Choosing N-representability conditions beyond P, Q and G: 6 electrons in 7 orbitals of the molecule B=CN with its C–N bond stretched to 1.90 Å

The molecule CH₄BN (SMILES B=CN), with its C–N bond stretched from 1.42 to 1.90 Å. Bond lengths in Å: B–C 1.39; B–H4 1.15. We keep 6 electrons in 7 localized RHF/def2-SVP orbitals, and freeze the other 16. Filled in the mean field: 1 = σ(B–C), 2 = σ(B–H4), 3 = π(B–C). Empty: 4 = p(B), 5 = π*(B–C), 6 = σ*(B–H4), 7 = σ*(B–C).

H = Σ h_pq E_pq + ½ Σ (pq|rs)(E_pq E_rs − δ_qr E_ps), where E_pq = a_p†a_q + b_p†b_q, and a and b annihilate up and down electrons. Our bounds are for this finite model, defined by these rounded integrals, with h_pq = h_qp, (pq|rs) = (qp|rs) = (rs|pq) and all others zero. Repulsion integrals under 10 were replaced by their mean field. All energies are in millihartree.
h11 = −3030, h22 = −2494, h33 = −2252, h44 = −2168, h55 = −2059, h66 = −1674, h77 = −1821, h12 = −24, h16 = 55, h17 = 23, h23 = 1, h26 = −196, h27 = −25, h35 = −34, h45 = −1, h46 = −9, h47 = 31, h56 = −7, h67 = −174
(11|11) = 697, (11|22) = 317, (11|33) = 487, (11|44) = 429, (11|55) = 468, (11|66) = 344, (11|77) = 626, (22|22) = 644, (22|33) = 295, (22|44) = 422, (22|55) = 352, (22|66) = 619, (22|77) = 338, (33|33) = 429, (33|44) = 354, (33|55) = 422, (33|66) = 306, (33|77) = 466, (44|44) = 480, (44|55) = 385, (44|66) = 429, (44|77) = 431, (55|55) = 445, (55|66) = 360, (55|77) = 471, (66|66) = 644, (66|77) = 362, (77|77) = 609
(13|13) = 71, (14|14) = 30, (15|15) = 24, (16|16) = 10, (17|17) = 124, (23|23) = 12, (24|24) = 42, (25|25) = 29, (26|26) = 140, (27|27) = 11, (34|34) = 11, (35|35) = 118, (37|37) = 29, (45|45) = 16, (46|46) = 33, (47|47) = 37, (56|56) = 23, (57|57) = 40, (67|67) = 11
(11|12) = −24, (11|16) = −46, (11|17) = −58, (11|26) = 68, (11|27) = 25, (11|35) = −43, (11|67) = −29, (22|16) = 12, (22|17) = 53, (22|26) = −41, (22|27) = −43, (22|35) = 91, (22|67) = −15, (33|16) = −17, (33|17) = −36, (33|26) = 51, (33|27) = 16, (33|35) = −45, (33|67) = −13, (44|17) = 58, (44|26) = 75, (44|35) = 61, (44|67) = −14, (55|16) = −10, (55|17) = −21, (55|26) = 61, (55|35) = −21, (55|67) = −15, (66|17) = 60, (66|26) = −56, (66|27) = −36, (66|35) = 90, (66|67) = −18, (77|12) = −18, (77|16) = −32, (77|17) = −55, (77|26) = 71, (77|27) = 19, (77|35) = −39, (77|67) = −29
(12|17) = 14, (12|35) = 14, (13|25) = 20, (13|56) = 14, (13|57) = 48, (14|24) = 21, (14|46) = 18, (14|47) = 31, (15|37) = 25, (15|56) = 10, (17|26) = 18, (17|27) = −12, (17|35) = 91, (23|25) = 18, (23|56) = 15, (24|46) = 34, (24|47) = 21, (25|36) = 14, (25|56) = 23, (25|57) = 16, (26|35) = 19, (26|67) = −13, (27|35) = −12, (34|45) = 11, (36|56) = 14, (37|56) = 10, (46|47) = 19, (56|57) = 13

How cheaply can we bound the energy E of the lowest singlet to within 2? The variational 2-RDM (two-electron reduced density matrix) lower bound, or bootstrap, is a semidefinite program. Its unknowns are the one- and two-body moments (expectation values), and it minimizes ⟨H⟩ under conditions that the true state meets. The moments that it finds, the minimizer, need not be those of any state. They can be taken real, and averaged over spin rotations. We start with the sum rules ⟨N⟩ = 6, ⟨E_pq N⟩ = 6⟨E_pq⟩ and ⟨S²⟩ = 0, and with ⟨O†O⟩ ≥ 0 for every O that removes two electrons (the P condition), adds two (Q) or moves one (G). At each step we try further conditions, going on to larger ones, up to a limit, if none gains much. We shortlist them by their results, and from that list keep the cheapest that meets the target, or else the cheapest that gains at least two thirds as much as the best.

For orbital 1, say, α1 = a1†a1, β1 = b1†b1, α1′ = 1 − α1, n1 = E11, m1 = 2 − n1, S1 is its spin, and z1, s1 and d1 project on zero, single and double occupation. A configuration lists the number of electrons in each orbital. The upper bound comes from a truncated configuration-interaction (CI) trial state, here CISD (up to two electrons moved from 2220000), at −9607.92. Its main configurations, with their weights rounded down, are 2220000 95.3%, 2200200 2.6%, 1210101 0.70%, 2020020 0.58%, 0220002 0.22%, 2110110 0.09%. We build several such states with the help of full CI, which is affordable here, and pick one with a small error. Full CI also guides the search, by showing how much is left to gain. Numbers are computed in floating point unless they are called proved. Proved bounds are rounded outwards. Unproved energies and gains can be off by 1 in their last digit, as we round them so that they add up. Working uses the printed numbers, an expectation value given without working uses the unrounded moments, and a 0 may be a small number rounded.

Step 1. P, Q and G give −9616.87, which leaves a gap of 8.95. We show a few of the moments, rounded, in units of 10⁻⁴. We mostly pick ones that differ a lot from the trial state's, or that a test below depends on.
moment | meaning | trial state | minimizer
d4 | p(B) doubly occupied | 20 | 60
m3 | holes in π(B–C) | 620 | 839
m2m3 | holes in σ(B–H4) times holes in π(B–C) | 12 | 236
m2n4 | holes in σ(B–H4) times electrons in p(B) | 50 | 175
m2n6 | holes in σ(B–H4) times electrons in σ*(B–H4) | 248 | 354
S3·S4 | spin correlation of π(B–C) and p(B) | 0 | −14
E53² | a pair from π(B–C) to π*(B–C) | −3160 | −3482
Against the trial state, the minimizer changes the terms of H that move no electrons by +14.7. Among the others, it saves most on moving a pair from π(B–C) to π*(B–C) (−3.8), then a pair from σ(B–H4) to σ*(B–H4) (−3.3), then two electrons from σ(B–C) and π(B–C) to π*(B–C) and σ*(B–C) (−3.3).
With K = n4 + n5 + n6 + n7 electrons excited, ⟨K(K − 1)⟩/⟨K⟩ would be 1 for double excitations alone. It is 1.00 in the trial state and 1.71 in the minimizer, whose excitations come in larger bunches.

Erdahl's T1 condition is ⟨O†O + OO†⟩ ≥ 0 for any sum O of products of three annihilators. The three-body terms cancel. T2 is like T1, but for products of a creator followed by two annihilators. The negative eigenvalues of the whole T1 matrix, over spin orbitals, add up to −1389 in those units, with most weight on products of the orbitals 256 (11%), 134 (10%), 267 (7%) and 246 (6%). Those of T2 add up to −7140, led by 3†26 (4%), 5†35 (3%), 2†25 (3%) and 2†13 (2%).

To find the numbered tests, we scan thousands of simple inequalities at the minimizer, and pick a few that it breaks, favouring short ones with a large estimated gain. For contrast, we sometimes add one that it meets.

(1) X = β4 + α6 − α2′ takes integer values, so X(X − 1) ≥ 0.
⟨½X(X − 1)⟩ = ⟨α2′ − α2′β4 − α2′α6 + β4α6⟩ = 111 − 44 − 88 + 13 = −8, which is impossible. The trial state gives 7.9.

(2) The spin of p(B) can't pair fully with π(B–C) and π*(B–C) at once. They have spin j ≤ 1, and its product with a spin ½ is at least −(j + 1)/2. So S4·(S3 + S5) ≥ −s4.
⟨s4 + S3·S4 + S4·S5⟩ = 10 + (−14) + (−10) = −14, which is impossible. The trial state gives 0.1.

T2′ extends T2 by letting each of its two squares add its own single annihilators, on any of the same orbitals, to O. Braces limit O to some orbitals. Three sets in braces give the orbitals for each of O's three factors. We can ask that a few orbitals have a positive reduced density matrix, with only the electron numbers and spins that the other orbitals can complete. Its higher moments are new unknowns, shared with any other condition on those orbitals.
A condition's cost is its number of Lagrange multipliers: one for an equation or inequality, and r(r + 1)/2 for each spin block with r rows, which makes 3724 for P, Q and G. Its least eigenvalue is that of its matrix at the current minimizer, in the moments' units, with a row for each distinct product of operators. Its gain is the rise in the bound when we add it and solve again. A density matrix has a row for each allowed state. Higher moments are chosen to make the least eigenvalue as large as possible, even where kept conditions share them.
To search for good orbitals for a type of condition, we estimate the gains of many choices, solve with up to three of the most promising, and list the best. Other candidates may just take the orbitals of a numbered test. In all we solve with 18 conditions, and list 9.
condition | cost | least eigenvalue | gain
(2) alone | 1 | – | 0.08
(2) for every choice of orbitals | 105 | – | 0.22
density matrix of {2,4,6} | 105 | −0.76 | 0.20
density matrix of {1,2,6} | 105 | −3.2 | 0.76
(1) for every choice of orbitals | 105 | – | 0.14
T2 on {1,2,6} | 423 | −26 | 0.48
T2′ on {1,2,6} | 606 | −32 | 0.51
T2 on {1,2,3,7}†{2,3}{5,6} | 664 | −29 | 1.03
T1 on {1,2}{1,2,3,6}{1,2,4,7} | 673 | −23 | 0.63
We keep the density matrix of {1,2,6}, and the gap falls to 8.19.

Step 2.
moment | meaning | trial state | minimizer
z1 | σ(B–C) empty | 27 | 44
m2m3 | holes in σ(B–H4) times holes in π(B–C) | 12 | 280
m2n5 | holes in σ(B–H4) times electrons in π*(B–C) | 21 | 239
S1·S5 | spin correlation of σ(B–C) and π*(B–C) | 18 | 26
E53² | a pair from π(B–C) to π*(B–C) | −3160 | −3473
⟨K(K − 1)⟩/⟨K⟩ is 1.71, against 1.00 in the trial state.

The negative eigenvalues of T1 add up to −1292, led by 256 (14%), 134 (11%), 137 (6%) and 335 (6%). Those of T2 add up to −6657, led by 3†26 (6%), 5†35 (3%), 3†25 (3%) and 5†34 (3%).

(3) The spin of π*(B–C) can couple to σ(B–C) only while that holds one electron, and S1·S5 is −¾ in a singlet and ¼ in a triplet. So S1·S5 ≤ ¼ s1.
⟨¼ s1 − S1·S5⟩ = ¼(78) − 26 = −6.5, which is impossible. The trial state gives 2.3. Mixing in 6.5/8.8 ≈ 74% of the trial state would repair it, so alone it can close at most that much of the gap.

(4) This tests the amplitude for moving a pair from σ(B–H4) to π(B–C) with the T2 operators u = b3†a2a6, v = b2†a3a6 and w = b6†a2a3, writing (u,v) for ⟨u†v + vu†⟩.
(u,u) = ⟨α2β3′α6 + α2′β3α6′⟩ = ⟨α2′ − α2′β3′ − α2′α6 + β3′α6⟩ = 118 − 78 − 87 + 23 = −24, which is already impossible
(v,v) = ⟨β2′α3α6 + β2α3′α6′⟩ = ⟨α3′ − β2′α3′ + β2′α6 − α3′α6⟩ = 404 − 78 + 88 − 29 = 385
(w,w) = ⟨α2α3β6′ + α2′α3′β6⟩ = ⟨1 − α2′ − α3′ − β6 + α2′α3′ + α2′β6 + α3′β6⟩ = 10000 − 118 − 404 − 91 + 62 + 88 + 23 = 9560
(u,v) = ⟨−a3†b3†b2a2⟩ = −60
(u,w) = ⟨−a6†b6†b3a3⟩ = −221
(v,w) = ⟨a6†b6†b2a2⟩ = −854
For O = 20u + 4v + w, (O,O) = 400(−24) + 16(385) + 9560 + 160(−60) + 40(−221) + 8(−854) = −19152, which is impossible. The trial state gives 11511.

Doublet or quartet limits O to that spin.
We solve with 24 conditions, and list 12. From a long list like this one we also drop some at random, but never the best of all.
condition | cost | least eigenvalue | gain
(3) alone | 1 | – | 0.06
(4) with any coefficients | 6 | −47 | 0.21
(3) for every choice of orbitals | 42 | – | 0.09
density matrix of {2,3,6} | 105 | −3.5 | 0.50
T1 on {1,5}{1,7}{1,2,3} | 199 | −16 | 0.43
T2′ on {1,5,7} | 606 | −18 | 0.24
quartet T1 | 630 | −21 | 0.46
T2 on {1,2,3,7}†{2,3}{5,6} | 664 | −34 | 0.64
T1 on {1,2,3,5,7} | 875 | −28 | 0.89
density matrices of {1,2,6,7} and {2,3,5,6} | 1804 | −1.4 | 3.08
quartet T2 on {1,2,5,6}†{1,3,5,6,7}{2,3,5,6,7} | 1830 | −31 | 2.14
T1 on {2,3,6}{2,5,6,7}{1,3,5,6,7} | 1901 | −45 | 1.50
We keep the density matrices of {1,2,6,7} and {2,3,5,6}, and the gap falls to 5.11.

Step 3.
moment | meaning | trial state | minimizer
d4 | p(B) doubly occupied | 20 | 42
d7 | σ*(B–C) doubly occupied | 25 | 41
m3 | holes in π(B–C) | 620 | 759
n5 | electrons in π*(B–C) | 619 | 739
E53² | a pair from π(B–C) to π*(B–C) | −3160 | −3455
⟨K(K − 1)⟩/⟨K⟩ is 1.46, against 1.00 in the trial state.

The negative eigenvalues of T1 add up to −540, led by 137 (18%), 157 (9%), 135 (7%) and 357 (6%). Those of T2 add up to −3336, led by 5†35 (3%), 3†35 (3%), 7†57 (3%) and 7†37 (3%).

(5) The spin of σ*(B–C) can't pair fully with σ(B–C) and π*(B–C) at once. They have spin j ≤ 1. So S7·(S1 + S5) ≥ −s7.
⟨s7 + S1·S7 + S5·S7⟩ = 70 + (−35) + (−44) = −9, which is impossible. The trial state gives 5.5. So alone it can close at most 9/14.5 ≈ 62% of the gap.

(6) The spin of σ*(B–C) can couple to p(B) only while that holds one electron. So S4·S7 ≤ ¼ s4.
⟨¼ s4 − S4·S7⟩ = ¼(11) − 11 = −8.25, which is impossible. The trial state gives 0.1.

We solve with 16 conditions, and list 9.
condition | cost | least eigenvalue | gain
(5) alone | 1 | – | 0.05
(6) for every choice of orbitals | 42 | – | 0.25
density matrix of {1,5,7} | 105 | −1.7 | 0.55
quartet T1 on {1,2,3,5,6,7} | 210 | −7.8 | 0.14
T2 on {1,5,7} | 423 | −18 | 0.24
T2′ on {1,5,7} | 606 | −26 | 0.24
T1 on {1,3,7}{1,2,3,5}{1,2,5,7} | 796 | −20 | 0.73
quartet T2 on {1,2,5,6}†{1,3,5,6,7}{2,3,5,6,7} | 1830 | −18 | 0.62
T2 on {1,2,5,7}†{1,3,7}{1,5,7} | 1896 | −26 | 0.82
We keep the density matrix of {1,5,7}, and the gap falls to 4.56.

Step 4.
moment | meaning | trial state | minimizer
m3 | holes in π(B–C) | 620 | 748
z3 | π(B–C) empty | 265 | 339
m2m3 | holes in σ(B–H4) times holes in π(B–C) | 12 | 130
S3·S7 | spin correlation of π(B–C) and σ*(B–C) | 17 | 25
E53² | a pair from π(B–C) to π*(B–C) | −3160 | −3447
Against the trial state, the minimizer changes the terms of H that move no electrons by +10.4. Among the others, it saves most on moving a pair from π(B–C) to π*(B–C) (−3.4), then a pair from σ(B–C) to σ*(B–C) (−2.1), then a pair from σ(B–H4) to σ*(B–H4) (−1.9).
⟨K(K − 1)⟩/⟨K⟩ is 1.43, against 1.00 in the trial state.

The negative eigenvalues of T1 add up to −537, led by 137 (13%), 357 (10%), 124 (8%) and 127 (5%). Those of T2 add up to −2880, led by 3†35 (4%), 5†35 (3%), 5†37 (3%) and 7†24 (2%).

(7) An orbital that is empty or doubly occupied acts as a spin ½ (Anderson's pseudospin), which adding a pair flips. W = ¼[(n4 − 1)(n7 − 1) + (E47² + E74²)] is a product of the pseudospins of p(B) and σ*(B–C). It is ¼ or −¾ if neither is singly occupied, and otherwise 0. So W ≤ ¼(1 − s7).
⟨¼(1 − s7) − W⟩ = ⟨¼ n4 + ½ d7 − ¼ n4n7 − ½ E74²⟩ = ¼(93) + ½(39) − ¼(85) − ½(27) = 8, so it holds. The trial state gives 13.6.

(8) The spin of π(B–C) can couple to σ*(B–C) only while that holds one electron. So S3·S7 ≤ ¼ s7.
⟨¼ s7 − S3·S7⟩ = ¼(75) − 25 = −6.25, which is impossible. The trial state gives 2.

(9) This tests the amplitude for moving two electrons from σ(B–H4) and π*(B–C) to π(B–C) and σ*(B–H4) with the T2 operators u = b3†a3a5, v = b7†a5a7, w = b4†a4a5 and x = b2†a3a6.
(u,u) = ⟨α3β3′α5 + α3′β3α5′⟩ = ⟨α3′ − α3′β3′ − α3′α5 + β3′α5⟩ = 15
(v,v) = ⟨α5α7β7′ + α5′α7′β7⟩ = ⟨β7 + α5α7 − α5β7 − α7β7⟩ = 14
(w,w) = ⟨α4β4′α5 + α4′β4α5′⟩ = ⟨β4 − α4β4 + α4α5 − β4α5⟩ = 2
(x,x) = ⟨β2′α3α6 + β2α3′α6′⟩ = ⟨α3′ − β2′α3′ + β2′α6 − α3′α6⟩ = 401
(u,v) = ⟨a3†b7†b3a7⟩ = −17
(u,w) = ⟨−a3†b4†b3a4⟩ = −4
(u,x) = ⟨−a6†b3†b2a5⟩ = 54
(v,w) = ⟨a4†b7†b4a7⟩ = −2
(v,x) = 0
(w,x) = 0
For O = 8u + 6v + 5w − x, (O,O) = 64(15) + 36(14) + 25(2) + 401 + 96(−17) + 80(−4) − 16(54) + 60(−2) − 12(0) − 10(0) = −1021, which is impossible. The trial state gives 311.

We solve with 27 conditions, and list 12.
condition | cost | least eigenvalue | gain
(9) with any coefficients | 10 | −7.4 | 0.08
(8) for every choice of orbitals | 42 | – | 0.05
(7) for every choice of orbitals | 42 | – | 0.00
T2 on {2,5,7}†{1,3}{5,7} | 378 | −18 | 0.23
T2 on {3,4,7} | 423 | −7.7 | 0.04
quartet T1 | 630 | −11 | 0.12
T2 on {2,3,4,7}†{5,6}{3,4,7} | 1476 | −8.4 | 0.09
T2 on {1,2,5,7}†{1,3,7}{1,5,7} | 1896 | −21 | 0.42
T1 on {1,2,3,5,6,7} | 2695 | −25 | 0.80
T2′ on {1,3,5,7} | 2928 | −32 | 0.35
T2′ on {1,2,3,5,7}†{1,3,5,7}{1,3,5,7} | 4560 | −38 | 0.69
T2 on {1,2,3,5,6,7}†{1,5,7}{1,3,5,7} | 4761 | −28 | 0.72
We keep T1 on {1,2,3,5,6,7}, and the gap falls to 3.76.

Step 5.
moment | meaning | trial state | minimizer
d4 | p(B) doubly occupied | 20 | 41
m3 | holes in π(B–C) | 620 | 743
m3n4 | holes in π(B–C) times electrons in p(B) | 5 | 120
S4·S7 | spin correlation of p(B) and σ*(B–C) | 0 | 5
E53² | a pair from π(B–C) to π*(B–C) | −3160 | −3387
⟨K(K − 1)⟩/⟨K⟩ is 1.30, against 1.00 in the trial state.

The negative eigenvalues of T1 add up to −209, led by 134 (11%), 127 (9%), 234 (8%) and 137 (7%). Those of T2 add up to −1447, led by 5†35 (4%), 5†34 (3%), 7†57 (3%) and 7†37 (3%).

(10) W = S3·S4 − 2 S4·S7 vanishes unless p(B) has an unpaired electron. If only orbital 3 has one too, W ≥ −¾, and if only 7 has, W ≥ −½. If both have, W is −¼ in the quartet and ¼ ± ½√7 in the doublets. So, rounding down, W ≥ −(9/8) s4.
⟨(9/8) s4 + S3·S4 − 2 S4·S7⟩ = (9/8)(11) + (−10) − 2(5) ≈ −7.6, which is impossible. The trial state gives 0.2.

We solve with 9 conditions, and list 8.
condition | cost | least eigenvalue | gain
(10) alone | 1 | – | 0.02
(10) for every choice of orbitals | 210 | – | 0.02
T1 on {3,5}{4,7}{1,2,6,7} | 570 | −13 | 0.12
quartet T1 | 630 | −4.3 | 0.04
density matrix of {1,2,4,7} | 902 | −0.35 | 0.48
T2 on {1,2,3,5,6,7}†{1,5,7}{1,3,5,7} | 4761 | −6.7 | 0.14
all of T1 | 6958 | −15 | 0.53
quartet T2 on {1,2,3,5,6,7}†{1,3,4,5,6,7}{2,3,4,5,6,7} | 8001 | −8.8 | 0.75
We keep all of T1, and the gap falls to 3.23.

Step 6. The unit is now 10⁻⁵.
moment | meaning | trial state | minimizer
d4 | p(B) doubly occupied | 199 | 344
m3 | holes in π(B–C) | 6195 | 7235
n5 | electrons in π*(B–C) | 6194 | 7069
S4·S7 | spin correlation of p(B) and σ*(B–C) | 0 | 58
E53² | a pair from π(B–C) to π*(B–C) | −31597 | −33891
⟨K(K − 1)⟩/⟨K⟩ is 1.22, against 1.00 in the trial state.

The negative eigenvalues of T2 add up to −5698, led by 5†35 (7%), 7†57 (4%), 7†37 (4%) and 5†37 (4%).

(11) This tests the spins and occupations of p(B) and σ*(B–C) with the T2 operators u = b4†a4b7, v = b4†b2a4, w = α4a7 and x = β4a7.
(u,u) = ⟨α4β4′β7 + α4′β4β7′⟩ = ⟨β4 − α4β4 + α4β7 − β4β7⟩ = 365 − 344 + 59 − 98 = −18, which is already impossible
(v,v) = ⟨β2α4β4′ + β2′α4′β4⟩ = ⟨α4 − β2′α4 + β2′β4 − α4β4⟩ = 365 − 217 + 231 − 344 = 35
(w,w) = ⟨α4α7 + α4α7′⟩ = ⟨α4⟩ = 365
(x,x) = ⟨β4α7 + β4α7′⟩ = ⟨β4⟩ = 365
(u,v) = ⟨−b7†b2α4 + b7†b2β4⟩ = −15 + 30 = 15
(u,w) = ⟨a4†b7†b4a7⟩ = −39
(u,x) = ⟨−a4†b7†b4a7⟩ = 39
(v,w) = ⟨−a7†b4†b2a4⟩ = 15
(v,x) = ⟨a7†b4†b2a4⟩ = −15
(w,x) = ⟨α4β4⟩ = 344
For O = 2u − v + w − x, (O,O) = 4(−18) + 35 + 365 + 365 − 4(15) + 4(−39) − 4(39) − 2(15) + 2(−15) − 2(344) = −427, which is impossible. The trial state gives 6.5.

We solve with 9 conditions, and list 7.
condition | cost | least eigenvalue | gain
density matrix of {2,4,7} | 105 | −6.9 | 0.08
density matrices of {1,4,7}, {2,4,7}, {3,4,7} and {4,5,7} | 420 | −6.9 | 0.09
density matrix of {1,2,4,7} | 902 | −1.9 | 0.29
T2′ on {1,2,3,5,7}†{1,5,7}{3,5,7} | 3705 | −55 | 0.09
quartet T2 on {1,2,3,5,6,7}†{1,3,4,5,6,7}{2,3,4,5,6,7} | 8001 | −58 | 0.42
T2′ on {1,2,3,5,7} | 10455 | −133 | 0.28
T2 on {1,2,3,5,6,7} | 27531 | −147 | 0.74
We keep T2 on {1,2,3,5,6,7}, and the gap falls to 2.49.

Step 7. The unit is now 10⁻⁴.
moment | meaning | trial state | minimizer
m3 | holes in π(B–C) | 620 | 706
n5 | electrons in π*(B–C) | 619 | 691
m3n5 | holes in π(B–C) times electrons in π*(B–C) | 1136 | 1269
E53² | a pair from π(B–C) to π*(B–C) | −3160 | −3333
E62² | a pair from σ(B–H4) to σ*(B–H4) | −1491 | −1605
Against the trial state, the minimizer changes the terms of H that move no electrons by +6.82. Among the others, it saves most on moving a pair from π(B–C) to π*(B–C) (−2.05), then a pair from σ(B–H4) to σ*(B–H4) (−1.59), then two electrons from σ(B–C) and π(B–C) to π*(B–C) and σ*(B–C) (−1.51).

The whole T1 matrix has hardly any negative part. The negative eigenvalues of T2 add up to −103, led by 5†35 (8%), 4†34 (5%), 4†14 (4%) and 4†24 (4%).

We solve with 8 conditions, and list 7.
condition | cost | least eigenvalue | gain
density matrices of {1,2,3}, {1,2,4}, {1,2,5} and {2,4,7} | 420 | −0.10 | 0.04
quartet T1 | 630 | 0 | 0.00
quartet T2 on {1,2,3,5,6,7}†{1,3,4,5,6,7}{2,3,4,5,6,7} | 8001 | −0.46 | 0.01
T2′ on {1,4,5,7}†{1,2,4,5}{1,3,4,7} | 9128 | −2.0 | 0.01
T2 on {1,3,4,7}†{1,2,3,4,5}{1,4,5,6,7} | 16456 | −2.0 | 0.02
T2′ on {1,2,3,4,6,7}†{1,3,4,5,6,7}{1,2,3,4,5,6,7} | 53754 | −9.5 | 0.42
all of T2 | 69874 | −5.0 | 0.64
The last addition has cut the gain of quartet T2 on {1,2,3,5,6,7}†{1,3,4,5,6,7}{2,3,4,5,6,7} from 0.42 to 0.01. We keep all of T2, and the gap falls to 1.85.

These seven additions cost 109072, and meet the target. Leaving out each addition in turn would lose 0.00, 0.01, 0.00, 0.00, 0.01, 0.00 and 0.64. So T2 on {1,2,3,5,6,7}, the costliest that the target can spare, could now be dropped, which would save 27531 and leave a gap of 1.85. For comparison, P, Q and G would leave 4.38 with all of T1 at a cost of 6958, or 1.86 with all of T2′ at a cost of 74781.

For the conditions that we kept, the Lagrange multipliers write H as a constant plus terms with nonnegative expectation values (a sum-of-squares certificate, too long to print). Rounding them and the trial state, checking in exact arithmetic and rounding the result outwards proves −9609.78 ≤ E ≤ −9607.92.
Evaluating the certificate in the trial state shows where the remaining gap is, rounded so as to add up: 0.15 in P, 0.20 in G, 0.06 in the density matrices of {1,2,6,7} and {2,3,5,6}, 0.03 in all of T1 and 1.41 in all of T2. The other conditions have under 0.01 each. Full CI gives −9609.67, so 1.75 of the gap is the trial state's own error.